Three electrons on a sphere around a monopole

Three electrons move on a continuous sphere of radius R = 0.5 bohr, pierced evenly by two flux quanta (all Landau levels, no Zeeman term). In units of R and ħ²/mR², and with kinetic momenta π, H = Σ½πᵢ² + ΣV over three pairs, with V = 0.5/r along the chord r. E is the lowest level with S = 3/2, L = 2.

Bounds are rounded outwards (lower ones down, upper ones up). Gaps come from the printed numbers.

Shells l = 1, 2, 3, 4, … have energies 0.5, 2.5, 5.5, 9.5, … This symmetry first occurs in the configuration (1)²(2), and has 1, 2, 1, 3, 2, 2, 2, … multiplets at kinetic energies 3.5, 5.5, 6.5, 8.5, 10.5, 11.5, 12.5, … So r ≤ 2 gives E ≥ 3.5 + 3 × 0.25 = 4.25.

In Legendre polynomials 1/r = ΣPₖ and r = 4/3 − (4/5)P₁ − (4/21)P₂ − (4/45)P₃ − … By exchange symmetry and angular momentum J, that state and the first of some other symmetries have these numbers of pairs.
pair | J | ⟨1/r⟩ = ⟨P₀⟩ + ⟨P₁⟩ + … | ⟨r⟩ | S = 3/2, L = 2 | S = 3/2, L = 1 | S = 3/2, L = 3 | S = 1/2, L = 0
(1)², antisymmetric | 1 | 1 − 1/4 − 1/20 = 7/10 | 54/35 | 1 | 1 | 1 | 0
(1)², symmetric | 2 | 1 + 1/4 + 1/100 = 63/50 | 198/175 | 0 | 0 | 0 | 1
(1)(2), antisymmetric | 1 | 1 − 3/10 + 1/10 − 3/35 = 5/7 | 164/105 | 9/10 | 1/2 | 0 | 3/2
(1)(2), antisymmetric | 2 | 1 + 1/15 − 1/5 − 1/35 = 88/105 | 416/315 | 1/6 | 3/2 | 2/3 | 0
(1)(2), antisymmetric | 3 | 1 − 2/15 − 4/35 − 1/245 = 110/147 | 3224/2205 | 14/15 | 0 | 4/3 | 0
(1)(2), symmetric | 1 | 1 − 1/5 − 1/5 + 3/35 = 24/35 | 32/21 | 0 | 0 | 0 | 1/2
For S = 3/2, L = 2, first order is 3.5 + 0.5 × (0.7000 + 0.6429 + 0.1397 + 0.6984), so E ≤ 4.591. Bazley's V ≥ Π(ΠV⁻¹Π)⁻¹Π, with Π projecting on this configuration, puts 1/⟨r⟩ for ⟨1/r⟩, giving 3.5 + 0.5 × (0.6481 + 0.5762 + 0.1262 + 0.6383) ≈ 4.494. The untouched levels start at 5.5, so E ≥ 4.494.

Projecting V + c on all products under a kinetic cut leaves the others above cut − 3c. For example 1/(V + 14.3) ≈ 0.0677 − 0.00205P₁ − 0.00188P₂ − 0.00175P₃ − … Against Rayleigh–Ritz there, relative to the Coulomb shift 1.08:
cut | multiplets | c | lower | upper | gap | time
8.5 | 4 | 1.3 | 4.568 | 4.585 | 1.6% | 20 ms
13.5 | 13 | 2.9 | 4.5777 | 4.5815 | 0.35% | 60 ms
20.5 | 28 | 5.3 | 4.5795 | 4.5810 | 0.14% | 0.097 s
30.5 | 59 | 8.6 | 4.58019 | 4.58074 | 0.051% | 0.41 s
47.5 | 121 | 14.3 | 4.58044 | 4.58067 | 0.021% | 2.5 s
At the last cut c = 0 would give 4.57885. Altogether 4.58044 ≤ E ≤ 4.58067. In the trial state's main configurations, the projected (and trial) state has weight 0.997 (0.997) in (1)²(2) and 0.002 (0.002) in (1)(2)², and its pairs average P₁ ≈ −0.231 (−0.231), P₂ ≈ −0.035 (−0.035) and P₃ ≈ −0.023 (−0.023).

The same method encloses those other symmetries' lowest levels.
symmetry | first in | first order | lowest level | against E
S = 3/2, L = 1 | (1)²(2) | 3.5 + 0.5 × (0.7000 + 0.3571 + 1.2571) ≈ 4.657 | [4.64807, 4.64853] | 0.06740 to 0.06809 above
S = 3/2, L = 3 | (1)²(2) | 3.5 + 0.5 × (0.7000 + 0.5587 + 0.9977) ≈ 4.628 | [4.61414, 4.61447] | 0.03347 to 0.03403 above
S = 1/2, L = 0 | (1)²(2) | 3.5 + 0.5 × (1.2600 + 1.0714 + 0.3429) ≈ 4.837 | [4.770, 4.787] | 0.18933 to 0.20656 above